Stability against breakup of charges (+2, −2, −2, +3, −1) of masses (3, 2, 2, 1, 1) in a plane

Five point charges move in a continuous plane, with H = Σ pᵢ²/2mᵢ + Σᵢ<ⱼ qᵢqⱼ/rᵢⱼ and ħ = 1. Particles 1 to 5 have charges +2, −2, −2, +3, −1 and masses 3, 2, 2, 1, 1. E is the bottom of the spectrum, at zero total momentum, with identical particles symmetric in space. Labels such as 12 name groups of particles. Is there a bound state, and by how much?

All bounds are rounded outwards (lower ones down, upper ones up), with T rounded up. Percentages come from the printed numbers and, except the first trial function's, are rounded down.

By the HVZ theorem the continuum starts at the lowest breakup into two fragments. A trial energy proves binding only against lower bounds on those. A fragment with no attraction counts as 0, and a pair with attraction −g/r and ν = 1/mᵢ + 1/mⱼ has −2g²/ν. Triples are bounded below by a verified local energy (Barta) or by their pairs, and quadruples by a splitting into triples. Upper bounds come from Gaussians or from their own breakups. Rounded outwards:
12, 13: g = 4, ν = 5/6, energy −38.4
15: g = 2, ν = 4/3, energy −6
24, 34: g = 6, ν = 1.5, energy −48
45: g = 3, ν = 2, energy −9
123: [−43.231, −42.873], at least 11% below its pair 12
124, 134: [−48.127, −48.000], not shown to be below its pair 24
125, 135: [−38.461, −38.400], not shown to be below its pair 12
145: [−9.024, −9.000], not shown to be below its pair 45
234: [−66.989, −66.592], at least 38% below its pair 24
245, 345: [−50.047, −49.767], at least 3.6% below its pair 24
1234: [−112.042, −94.986]
1235: [−44.133, −42.873]
1245, 1345: [−60.333, −54.000]
2345: [−67.771, −66.592]

The breakups, up to symmetry, are:
fragments | their charges | energy
1234 + 5 | +1, −1 | [−112.042, −94.986]
245 + 13 | 0, 0 | [−88.447, −88.167]
125 + 34 | −1, +1 | [−86.461, −86.400]
234 + 15 | −1, +1 | [−72.989, −72.592]
2345 + 1 | −2, +2 | [−67.771, −66.592]
1245 + 3 | +2, −2 | [−60.333, −54.000]
123 + 45 | −2, +2 | [−52.231, −51.873]
124 + 35 | +3, −3 | [−48.127, −48.000]
1235 + 4 | −3, +3 | [−44.133, −42.873]
145 + 23 | +4, −4 | [−9.024, −9.000]
235 + 14 | −5, +5 | 0
The lowest is 1234 + 5. If the lowest breakup has oppositely charged fragments, their 1/r tail binds them. So it's enough to get below the breakups whose fragments aren't oppositely charged, which lie at or above −88.447 (245 + 13). The fragments 1234 + 5 already do, so the system is bound whatever a trial function gives.

A first trial function is exp(−Σ aᵢⱼrᵢⱼ²), with a₁₂ = a₁₃ = 16, a₁₅ = 0.73, a₂₄ = a₃₄ = 11, a₄₅ = 0.15 and the rest zero. Its kinetic energy is Σaν ≈ (2 × 16 × 5/6 + 0.73 × 4/3 + 2 × 11 × 1.5 + 0.15 × 2) ≈ 60.9. Each ⟨1/r⟩ is √(2π/Ω), where Ω is the pair's resistance in a network of conductances aᵢⱼ: Ω₁₂ = Ω₁₃ = 0.04965, Ω₁₄ = 0.07598, Ω₁₅ = 1.139, Ω₂₃ = 0.07407, Ω₂₄ = Ω₃₄ = 0.06372, Ω₂₅ = Ω₃₅ = 1.178, Ω₄₅ = 1.189. The potential energy is −8 × 11.25 + 6 × 9.094 − 2 × 2.349 + 4 × 9.210 − 12 × 9.930 + 4 × 2.309 − 3 × 2.299 ≈ −120.1. The total, about −59.2, is 47% short of −112.042.

Sums of such Gaussians, symmetrized and with every aᵢⱼ locally optimized as a random search adds terms, under a growing cap on their widths, give in ball arithmetic the upper bounds U. Margins are relative, and rounded down.
Gaussians | U | margin below −112.042 | below −94.986 (no proof) | seconds
1 | −70.5 | −37.1% | −25.8% | 0.02
4 | −88.8 | −20.8% | −6.52% | 0.1
12 | −95.1 | −15.2% | 0.120% | 0.6
35 | −96.691 | −13.8% | 1.79% | 1.9
100 | −97.139 | −13.4% | 2.26% | 5.8
300 | −97.226 | −13.3% | 2.35% | 35

The system is bound, as argued above. But U doesn't get below −112.042, so no least binding energy is proved. A separate splitting of H into triples gives E ≥ −122.31, so the binding energy is at most 27.4.

In the last trial state (⟨1/r⟩ is rounded so as to raise the energy, and ⟨r⟩ is uncertified):
pairs | qᵢqⱼ | ⟨1/r⟩ | ⟨r⟩ | ⟨r⟩ of the pair alone
12, 13 | −4 | 13.921 | 0.153 | 0.104
14 | +6 | 7.1709 | 0.212 | –
15 | −2 | 3.8034 | 0.505 | 0.333
23 | +4 | 7.9898 | 0.196 | –
24, 34 | −6 | 12.725 | 0.162 | 0.125
25, 35 | +2 | 3.4632 | 0.512 | –
45 | −3 | 3.8678 | 0.509 | 0.333
Its potential energy is thus V ≤ −194.44, and its kinetic energy is found to be T ≤ 46.841/m₁ + 42.590/m₂ + 42.590/m₃ + 36.752/m₄ + 2.2730/m₅. For other masses the same state, best dilated, gives E ≤ −V²/(4T). That proves binding if it's below each breakup whose fragments don't have opposite charges, since a 1/r tail binds any that do. For a fragment of three or more, lighter particles keep the lower bound, and ones f times as heavy at worst multiply it by f. For example:
change | T | E ≤ | those breakups ≥ | verdict
m₁ × 0.8 | 101.14 | −93.45 | −84.96 (12 + 345) | bound
m₁ × 1.25 | 94.106 | −100.43 | −91.79 (12 + 345) | bound
m₂ × 0.8 | 102.56 | −92.15 | −88.45 (13 + 245) | bound
m₂ × 1.25 | 92.970 | −101.66 | −100.96 (13 + 245) | bound
m₄ × 0.8 | 106.42 | −88.81 | −88.45 (12 + 345) | bound
m₄ × 1.25 | 89.879 | −105.16 | −100.96 (12 + 345) | bound
m₅ × 0.8 | 97.797 | −96.64 | −88.45 (12 + 345) | bound
m₅ × 1.25 | 96.775 | −97.66 | −100.96 (12 + 345) | undecided
m₂ and m₃ × 0.8 | 107.88 | −87.61 | −83.44 (12 + 345) | bound
m₂ and m₃ × 1.25 | 88.711 | −106.54 | −106.20 (12 + 345) | bound